A quantum dot of 20 unit cubes in three layers

Layer 1:
· · · ·
· A B ·
C D E ·
· · F ·

Layer 2:
· · · ·
G H I ·
J K L ·
· M N ·

Layer 3:
· O P ·
· Q R S
· · T ·
· · · ·

Layers are stacked along z, with x to the right and y up the page. Bound the lowest eigenvalue λ of the continuum −∇² in the union of A to T, with ψ = 0 on its surface. Then bound the probabilities of some well-occupied cubes.

Bounds, including those on probabilities, are rounded outwards (lower ones down, upper ones up). Gaps and the probabilities' ranges come from the printed bounds.

Enlarging the dot lowers λ, so the enclosing 4×4×3 box gives λ ≥ π²(1/16 + 1/16 + 1/9) ≥ 2.330. The ball of the same volume 20, with a radius just under 1.6839, lies lower too (Faber–Krahn), so λ ≥ π²/1.6839² ≥ 3.480. Along a wall-to-wall chord of length ℓ, the kinetic energy is at least π²/ℓ² per unit probability. Summed over the axis-parallel chords through a point, 1/ℓ² is 1/9 + 1/9 + 1/9 = 1/3 in E, H, I, L and R; 1/9 + 1/9 + 1/4 = 17/36 in B, K and Q; 1/9 + 1/4 + 1/4 = 11/18 in A, D, J and N; 1/9 + 1/9 + 1 = 11/9 in T; 1/9 + 1/4 + 1 = 49/36 in C, F, G, M and P; 1/4 + 1/4 + 1 = 3/2 in O; and no less in S. So λ ≥ π²/3 ≥ 3.289.

A plane section, which costs at least its own lowest level (certified separately), can replace two of the chords. Each cube then pays for its section and for the chord normal to it.

normal | sections and their lower bounds | a cheapest cube | λ ≥
x | BEFILNPRT 2.68; ADHKMOQ 4.45; CGJ 9.58; S 19.73 | E: 2.68 + π²/9 | 3.77
y | ABGHIQRS 3.20; CDEJKLT 3.47; FMN 9.58; OP 12.33 | B: 3.20 + π²/9 | 4.29
z | GHIJKLMN 2.72; OPQRST 4.31; ABCDEF 4.47 | H: 2.72 + π²/9 | 3.81

The inscribed 2×2×2 box ABDEHIKL gives λ ≤ 3π²/4 ≤ 7.403. A better trial state mixes the normalized ground states of four boxes, each extended by zero: u₁ on ABDEHIKL (2×2×2, level 7.403), u₂ on BEILRT (1×2×3, level 13.44), u₃ on CDEJKL (3×1×2, level 13.44) and u₄ on HIKLMN (2×3×1, level 13.44). Where they overlap, (∫uᵢuⱼ, ∫∇uᵢ·∇uⱼ) is (0.486, 2.94) for u₁u₂, u₁u₃ and u₁u₄; (0.174, 0.812) for u₂u₃; (0.348, 1.63) for u₂u₄ and u₃u₄. These are rounded to the safe side, and ψ = 10u₁ + u₂ + u₃ + u₄ has ∫ψ² ≥ 133.9 and ∫|∇ψ|² ≤ 965.164, so λ ≤ 7.209.

Hersch's method gives each shared face its own number p, and adds p∫ψ² over that face to the energy on one side and −p∫ψ² on the other, which changes nothing in total. Each cube then separates into intervals with these Robin coefficients at their ends (∞ at walls), and λ is at least the lowest cube's level. The table gives each interval's two coefficients and its ground state, with rounded constants and coordinates measured within the cube, and adds up the exact levels, each rounded down.

cube | x ends: ground state | y | z | level ≥
A | (∞, 0.4): sin(1.79x) | (−0.6, ∞): sin(1.05(1−y)) | (∞, −0.5): sin(1.17z) | 3.20 + 1.10 + 1.35 = 5.65
B | (−0.4, ∞): sin(1.26(1−x)) | (−0.2, ∞): sin(1.43(1−y)) | (∞, −0.2): sin(1.43z) | 1.59 + 2.05 + 2.05 = 5.69
C | (∞, −2.1): sinh(2.03x) | (∞, ∞): sin(πy) | (∞, −1): z | −4.12 + 9.86 = 5.74
D | (2.1, 0): cos(1.09(1−x)) | (∞, 0.6): sin(1.88y) | (∞, −0.7): sin(0.921z) | 1.19 + 3.53 + 0.84 = 5.56
E | (0, ∞): cos(πx/2) | (2, 0.2): sin(1.20y + 0.54) | (∞, −0.4): sin(1.26z) | 2.46 + 1.43 + 1.59 = 5.48
F | (∞, ∞): sin(πx) | (∞, −2): sinh(1.92y) | (∞, −1.1): sinh(0.553z) | 9.86 − 3.67 − 0.31 = 5.88
G | (∞, −2.3): sinh(2.25x) | (−0.7, ∞): sin(0.921(1−y)) | (∞, ∞): sin(πz) | −5.06 + 0.84 + 9.86 = 5.64
H | (2.3, 0): cos(1.12(1−x)) | (0.1, ∞): sin(1.63(1−y)) | (0.5, 1.6): cos(1.27z − 0.37) | 1.25 + 2.66 + 1.62 = 5.53
I | (0, ∞): cos(πx/2) | (0, ∞): cos(πy/2) | (0.2, 0.5): cos(0.802z − 0.24) | 2.46 + 2.46 + 0.64 = 5.56
J | (∞, −1.6): sinh(1.43x) | (∞, 0.7): sin(1.92y) | (1, ∞): sin(2.03(1−z)) | −2.04 + 3.68 + 4.11 = 5.75
K | (1.6, −0.2): sin(0.851x + 0.49) | (2.4, −0.1): sin(1.06y + 0.42) | (0.7, ∞): sin(1.92(1−z)) | 0.72 + 1.12 + 3.68 = 5.52
L | (0.2, ∞): sin(1.69(1−x)) | (1.6, 0): cos(1.01(1−y)) | (0.4, 2.2): sin(1.32(1−z) + 0.54) | 2.85 + 1.01 + 1.75 = 5.61
M | (∞, −0.5): sin(1.17x) | (∞, −2.4): sinh(2.36y) | (∞, ∞): sin(πz) | 1.35 − 5.56 + 9.86 = 5.65
N | (0.5, ∞): sin(1.84(1−x)) | (∞, −1.6): sinh(1.43y) | (1.1, ∞): sin(2.06(1−z)) | 3.37 − 2.04 + 4.24 = 5.57
O | (∞, 0.2): sin(1.69x) | (−2.7, ∞): sinh(2.67(1−y)) | (∞, ∞): sin(πz) | 2.85 − 7.16 + 9.86 = 5.55
P | (−0.2, ∞): sin(1.43(1−x)) | (−2.5, ∞): sinh(2.46(1−y)) | (∞, ∞): sin(πz) | 2.05 − 6.08 + 9.86 = 5.83
Q | (∞, −0.3): sin(1.35x) | (∞, 2.7): sin(2.41y) | (−1.6, ∞): sinh(1.43(1−z)) | 1.82 + 5.81 − 2.04 = 5.59
R | (0.3, 3.7): sin(1.41(1−x) + 0.37) | (0.9, 2.5): sin(1.54(1−y) + 0.55) | (−0.5, ∞): sin(1.17(1−z)) | 2.00 + 2.38 + 1.35 = 5.73
S | (−3.7, ∞): sinh(3.70(1−x)) | (∞, ∞): sin(πy) | (∞, ∞): sin(πz) | −13.66 + 9.86 + 9.86 = 6.06
T | (∞, ∞): sin(πx) | (∞, −0.9): sin(0.542y) | (−2.2, ∞): sinh(2.14(1−z)) | 9.86 + 0.29 − 4.58 = 5.57

Hence λ ≥ 5.48, set by E, which beats the planes' 4.29. Subdividing tightens this. Each row below uses the optimal p on its grid for the lower bound, and Rayleigh–Ritz with piecewise triquadratic functions for the upper one. Graded parts grow as 1:3:5 from both ends.

parts per side | numbers p | functions | lower | upper | gap/upper | time
1 | 31 | 65 | 5.59 | 6.31 | 11% | 9 ms
2 equal | 364 | 859 | 5.77 | 6.17 | 6.5% | 40 ms
4 equal | 3376 | 8471 | 5.93 | 6.13 | 3.3% | 0.7 s
4 graded | 3376 | 8471 | 5.98 | 6.12 | 2.3% | 0.8 s
6 graded | 11916 | 30515 | 6.041 | 6.106 | 1.1% | 13 s

Add a potential ±v where the ground state has probability P. As a trial state it gives λ(±v) ≤ λ ± vP, so with λ ≤ 6.106, Hersch's lower bounds on λ(+v) and λ(−v) confine P.

place | v | λ(+v) ≥ | λ(−v) ≥ | proved range of P | best trial state
K | 2 | 6.302 | 5.580 | 9.8% to 26.3% | 17.6%
L | 2 | 6.258 | 5.626 | 7.6% to 24.0% | 15.6%
H | 2 | 6.234 | 5.658 | 6.4% to 22.4% | 14.0%